Error bounds on the dipole moment μ_z of GaI

GaI has a bond of 2.62 Å, with z pointing from Ga to I. Ĥ is the Coulomb Hamiltonian of 10 electrons (46 more are frozen) in 8 orbitals: 10σ² 11σ² 6π⁴ 12σ² of Hartree–Fock (RHF) in def2-TZVP (whose core potential replaces a further 28 electrons, not counted in the labels), and the span of their 3 most occupied MP2 natural virtuals. Its rounded integrals define a finite-basis problem, not the continuum one. Energies are in mEh, with totals counted from E(RHF) = −2219.981 Eh. The Fock levels are 10σ −863, 11σ −494, 6π −361, 12σ −329, 7π 211 and 13σ 266. Percentages are uncertified weights of vectors in excitations i → a of the RHF determinant (only the largest are listed).

ψ is the lowest of 328 ¹A₁ states (in C₂v), and A is the dipole moment μ_z, Σqz over all charges q, about the centre of nuclear charge (in D). Operators are projected on these states. Enclose ⟨A⟩ in ψ from the means E, a and standard deviations σ, Δ of Ĥ, A in trial states φ: the normalized Møller–Plesset wavefunctions through a given order. A sharp floor under the second level may be used. Bounds are rounded outwards. Widths are taken from the printed bounds; other table entries, intermediate steps and diagnostics use unrounded values.

As an exception, ratios quoted in the text come from the printed numbers. Bounds on sin θ and the margin after ± are rounded up, and the worst-case cos θ down.

The one-electron matrix of A has the rounded eigenvalues −8.51, −5.54 (×2), −2.89, 2.69 (×2), 2.91, 10.8, and the frozen electrons add 8.61. Filling the unrounded ones from either end with 5 pairs gives A₋ = −31 ≤ A ≤ A₊ = 41.1. Shell by shell, RHF gives 8.610 (frozen electrons) − 2×3.875 (10σ) + 2×2.434 (11σ) − 4×4.007 (6π) + 2×3.686 (12σ) ≈ −2.93. The determinant's Δ² = 2×5.33² (12σ → 13σ) + 4×3.21² (6π → 7π) + 2×1.12² (11σ → 13σ) + … ≈ 10.0², and its σ² = 201² is 21% 6π² → 7π², 20% 11σ 6π → 7π 13σ and 20% 6π 12σ → 7π 13σ. The second ¹A₁ level (96% 6π → 7π), rounded down, is β = 286. A verified Cholesky factorization of Ĥ − β plus a rank-one term proves that only ψ lies below it (this step needs the whole matrix, and is not timed below).

Write ψ = φ cos θ + χ sin θ, with χ ⊥ φ. Any admixture of levels above β adds to the spread of φ's energy, so (Temple, Eckart) tan θ ≤ σ/(β − E), which for order 1 is 61.53/(286 + 34.3): at worst, sin θ = 0.1887 and cos θ = 0.9820. If B ⪰ 0 has mean b in φ, Cauchy–Schwarz gives ⟨B⟩ ≥ ⟨ψ|B|φ⟩²/b ≥ (b cos θ − Δ sin θ)²/b for a positive bracket (Weinhold). Here a = −2.76 and Δ = 8.737. For B = A + 31 the bracket is 28.24×0.9820 − 8.737×0.1887 = 26.08, so ⟨A⟩ ≥ −31 + 26.08²/28.24 ≈ −7.0. For B = 41.1 − A the bracket is 43.86×0.9820 − 8.737×0.1887 = 41.42, so ⟨A⟩ ≤ 41.1 − 41.42²/43.86 ≈ 2.0. Without Δ, the bound a ± (A₊ − A₋) sin θ = −2.76 ± 13.7 is 3.0 times as wide.

The same steps for each trial state, with the milliseconds taken to find it, give:
φ | dimension | ms | E | σ | a | Δ | sin θ ≤ | lower | upper
RHF | 1 | <0.1 | 0.0 | 201 | −2.93 | 10.0 | 0.576 | −20.5 | 20.4
order 1 | 44 | 0.3 | −34.3 | 61.5 | −2.76 | 8.74 | 0.189 | −7.0 | 2.0
order 2 | 251 | 0.6 | −36.7 | 19.6 | −2.48 | 8.59 | 0.0606 | −3.7 | −1.2
order 3 | 328 | 0.7 | −36.9 | 6.97 | −2.51 | 8.54 | 0.0216 | −2.90 | −2.12
order 4 | 328 | 0.9 | −36.9 | 2.51 | −2.51 | 8.54 | 0.00776 | −2.65 | −2.37
order 6 | 328 | 1 | −36.9 | 0.392 | −2.514 | 8.53 | 0.00122 | −2.536 | −2.493
order 8 | 328 | 1 | −36.9 | 0.0704 | −2.5151 | 8.53 | 0.000218 | −2.5189 | −2.5113

The RHF value, −2.92751, is first excluded by order 3, and order 8 proves that correlation in this space raises ⟨A⟩ by 0.4086 to 0.4163 D. ⟨A⟩ is negative, as order 2 is the first to prove, so that the I end is the negative one. The width at order 8 is 1.8% of 0.413, the distance from RHF's −2.928 to the uncertified true −2.515.

Diagonalization (uncertified) gives E₀ = −36.92 and ⟨A⟩ = −2.51520, and locates the slack. For some of the trial states, the table compares the bound on sin θ that an exact E₀ would allow with the true value, and then shows what the error χ is made of and how much it changes ⟨A⟩:
φ | E − E₀ | Eckart's √((E − E₀)/(β − E₀)) | true sin θ | χ | unsigned cosine of χ and (A − a)φ | linear term, sin 2θ ⟨χ, Aφ⟩ | ⟨A⟩ − a
order 1 | 2.6 | 0.090 | 0.050 | 37% doubles | 0.28 | 0.24 | 0.24
order 2 | 0.26 | 0.029 | 0.016 | 47% doubles | 0.15 | −0.041 | −0.039
order 3 | 0.034 | 0.011 | 0.0060 | 31% doubles | 0.028 | −0.0029 | −0.0027
order 4 | 0.0050 | 0.0040 | 0.0024 | 39% doubles | 0.20 | −0.0082 | −0.0082
order 6 | 0.00015 | 0.00068 | 0.00043 | 40% doubles | 0.12 | −0.00087 | −0.00087

At order 2, the bound on sin θ is 3.8 times the truth: it allows for an error only 323 above E₀, while the root-mean-square excitation is 1230.

With order 8's sin θ ≤ 0.000218, other observables are bounded too:
observable | range | RHF | a | Δ | lower | upper
quadrupole moment Θ_zz, ½Σq(3z² − r²) over all charges q, about the centre of nuclear charge (in ea₀²) | [−36.4, 35.4] | −0.664 | −0.3990 | 10.5 | −0.4036 | −0.3944
number of promoted electrons, the total occupation of the orbitals that RHF leaves empty | [0, 6] | 0 | 0.07063 | 0.375 | 0.07046 | 0.07080

Varying Ga–I, with new orbitals, order 8 gives:
Ga–I | β − E | σ | sin θ ≤ | range | a | Δ | lower | upper
2.30 Å | 324 | 0.0744 | 0.000230 | [−29.4, 39.2] | −0.1327 | 8.04 | −0.1364 | −0.1289
2.62 Å | 323 | 0.0704 | 0.000218 | [−31, 41.1] | −2.5151 | 8.53 | −2.5189 | −2.5113
3.10 Å | 309 | 0.0657 | 0.000213 | [−38.2, 40.9] | −6.1068 | 9.01 | −6.1107 | −6.1029
3.50 Å | 274 | 0.0879 | 0.000322 | [−46.3, 38] | −8.942 | 9.28 | −8.949 | −8.936
4.20 Å | 225 | 0.139 | 0.000617 | [−62, 31.8] | −13.640 | 9.62 | −13.652 | −13.627

So ⟨A⟩ falls at each step from 2.30 Å to 4.20 Å.